Counting the bound states of a well between two plateaus

(a) A particle on the line has H = −d²/dx² + V with V = −tanh⁴x + 4 tanh²x + (1/2) tanh x (ħ²/2m = 1). How many levels E₀ < E₁ < … lie below the continuum? Also enclose the highest of them.
(b) As in (a), with V = −tanh⁴x + 4 tanh²x + tanh x.
(c) As in (a), with V = −tanh⁴x + 4 tanh²x + 2 tanh x.

Bounds are rounded outwards (lower ones down, upper ones up). Gaps and percentages come from the rounded numbers as printed.

(a) Put t = tanh x ∈ (−1, 1), so that t′ = 1 − t² and V = −t⁴ + 4t² + t/2, which tends to 5/2 on the left and 7/2 on the right. The continuum starts at 5/2, which is also the min–max value of any level that doesn't exist.

The Rosen–Morse potential V₀ = 28t²/9 + 4t/9 has levels eₙ = 28/9 − (4/3 − n)² − (4/81)/(4/3 − n)² while 4/3 − n > √2/3, and a continuum from 8/3. Since
  V − V₀ + 1/6 = −t⁴ + 8t²/9 + t/18 + 1/6 = (t + 1)[(1 − t)(t² + 1/9) + 1/18] ≥ 0
min–max gives E₁ ≥ 8/3 − 1/6 = 5/2. So there is at most one level.

Take ψ = φ = e^(−x/6) (sech x)^(4/3), so that ψ′/φ = −4t/3 − 1/6. Averaging over the normalized φ², (n + 8/3)⟨tⁿ⁺¹⟩ = n⟨tⁿ⁻¹⟩ − (1/3)⟨tⁿ⟩, so ⟨t⟩ = −1/8, ⟨t²⟩ = 25/88 and ⟨t⁴⟩ = 463/2992. Then
  kinetic = ⟨16t²/9 + 4t/9 + 1/36⟩ = 50/99 − 1/18 + 1/36 = 21/44
  potential = ⟨−t⁴ + 4t² + t/2⟩ = −463/2992 + 25/22 − 1/16 = 125/136
and E₀ ≤ 21/44 + 125/136 = 2089/1496 < 1.3964. That is below 5/2, so the count is exactly one.

For real W(x), integrating ‖ψ′ + Wψ‖² by parts gives H = A†A + U, with A = d/dx + W and U = V + W′ − W². As A†A ≥ 0, E₀ ≥ inf U, and a number lies under U if the difference can be written with no negative term. With W = bt + a, U = −t⁴ + (−b² − b + 4)t² + (1/2 − 2ab)t + b − a², and inf U is largest near a = 0.192 and b = 1.30. For W = 13t/10 + 1/5,
  W′ = 13/10 − 13t²/10 and W² = 169t²/100 + 13t/25 + 1/25
  U = −t⁴ + 101t²/100 − t/50 + 63/50
  U − 5/4 = −t⁴ + 101t²/100 − t/50 + 1/100 = (1 − t)[t²(t + 1) + (1/100)(1 − t)] ≥ 0
so E₀ ≥ 5/4 = 1.25.

So 1.2500 ≤ E₀ ≤ 1.3964, a gap of 13% of its binding energy (1.10). Numerically (uncertified) E₀ ≈ 1.39517. On the same scale the lower bound misses it by 13%, and the upper by 0.11%.

(b) Put t = tanh x ∈ (−1, 1), so that t′ = 1 − t² and V = −t⁴ + 4t² + t, which tends to 2 on the left and 4 on the right. The continuum starts at 2, which is also the min–max value of any level that doesn't exist.

The Rosen–Morse potential V₀ = 15t²/4 + 3t/4 has levels eₙ = 15/4 − (3/2 − n)² − (9/64)/(3/2 − n)² while 3/2 − n > √6/4, and a continuum from 3. Since
  V − V₀ + 1 = −t⁴ + t²/4 + t/4 + 1 = (t + 1)[(1 − t)(t² + 3/4) + 1/4] ≥ 0
min–max gives E₁ ≥ 3 − 1 = 2. So there is at most one level.

Take ψ = φ = e^(−3x/8) (sech x)^(5/4), so that ψ′/φ = −5t/4 − 3/8. Averaging over the normalized φ², (n + 5/2)⟨tⁿ⁺¹⟩ = n⟨tⁿ⁻¹⟩ − (3/4)⟨tⁿ⟩, so ⟨t⟩ = −3/10, ⟨t²⟩ = 7/20 and ⟨t⁴⟩ = 191/880. Then
  kinetic = ⟨25t²/16 + 15t/16 + 9/64⟩ = 35/64 − 9/32 + 9/64 = 13/32
  potential = ⟨−t⁴ + 4t² + t⟩ = −191/880 + 7/5 − 3/10 = 777/880
and E₀ ≤ 13/32 + 777/880 = 2269/1760 < 1.2893. That is below 2, so the count is exactly one.

With W = kt³ + bt + a, U = −k²t⁶ − (2bk + 3k + 1)t⁴ − 2akt³ + (−b² − b + 3k + 4)t² + (1 − 2ab)t + b − a², and inf U is largest near a = 0.361, b = 1.41 and k = −0.200. For W = −t³/5 + 141t/100 + 9/25,
  W′ = 3t⁴/5 − 201t²/100 + 141/100 and W² = t⁶/25 − 141t⁴/250 − 18t³/125 + 19881t²/10000 + 1269t/1250 + 81/625
  U = −t⁶/25 + 41t⁴/250 + 18t³/125 + 19t²/10000 − 19t/1250 + 3201/2500
  U − 319/250 = (t + 4/5)²[(t − 1/5)²[(t + 1)(11/125 − t/25) + 203/13750] + (36/6875)(t + 31/120)²] + (79t/78125 + 483/312500) ≥ 0
so E₀ ≥ 319/250 = 1.276.

So 1.2760 ≤ E₀ ≤ 1.2893, a gap of 1.9% of its binding energy (0.713). Numerically (uncertified) E₀ ≈ 1.28716. On the same scale the lower bound misses it by 1.6%, and the upper by 0.30%.

(c) Put t = tanh x ∈ (−1, 1), so that t′ = 1 − t² and V = −t⁴ + 4t² + 2t, which tends to 1 on the left and 5 on the right. The continuum starts at 1, which is also the min–max value of any level that doesn't exist.

The Rosen–Morse potential V₀ = 2t² has levels eₙ = 2 − (1 − n)² while 1 − n > 0, and a continuum from 2. Since
  V − V₀ + 1 = −t⁴ + 2t² + 2t + 1 = (t + 1)[(t + 1/3)²(5/3 − t) + 22/27] ≥ 0
min–max gives E₁ ≥ 2 − 1 = 1. So there is at most one level.

Take ψ = φ = e^(−3x/4) (sech x)^(5/4), so that ψ′/φ = −5t/4 − 3/4. Averaging over the normalized φ², (n + 5/2)⟨tⁿ⁺¹⟩ = n⟨tⁿ⁻¹⟩ − (3/2)⟨tⁿ⟩, so ⟨t⟩ = −3/5, ⟨t²⟩ = 19/35 and ⟨t⁴⟩ = 23/55. Then
  kinetic = ⟨25t²/16 + 15t/8 + 9/16⟩ = 95/112 − 9/8 + 9/16 = 2/7
  potential = ⟨−t⁴ + 4t² + 2t⟩ = −23/55 + 76/35 − 6/5 = 213/385
and E₀ ≤ 2/7 + 213/385 = 323/385 < 0.839. That is below 1, so the count is exactly one.

With W = bt + a, U = −t⁴ + (−b² − b + 4)t² + (2 − 2ab)t + b − a², and inf U is largest near a = 0.699 and b = 1.23. For W = 37t/30 + 7/10,
  W′ = 37/30 − 37t²/30 and W² = 1369t²/900 + 259t/150 + 49/100
  U = −t⁴ + 1121t²/900 + 41t/150 + 223/300
  U − 161/225 = −t⁴ + 1121t²/900 + 41t/150 + 1/36 = (t + 1)[(t + 1/10)²(6/5 − t) + (7t/450 + 71/4500)] ≥ 0
so E₀ ≥ 161/225 > 0.715.

So 0.715 ≤ E₀ ≤ 0.839, a gap of 76% of its binding energy (0.164). Numerically (uncertified) E₀ ≈ 0.8361. On the same scale the lower bound misses it by 74%, and the upper by 1.8%.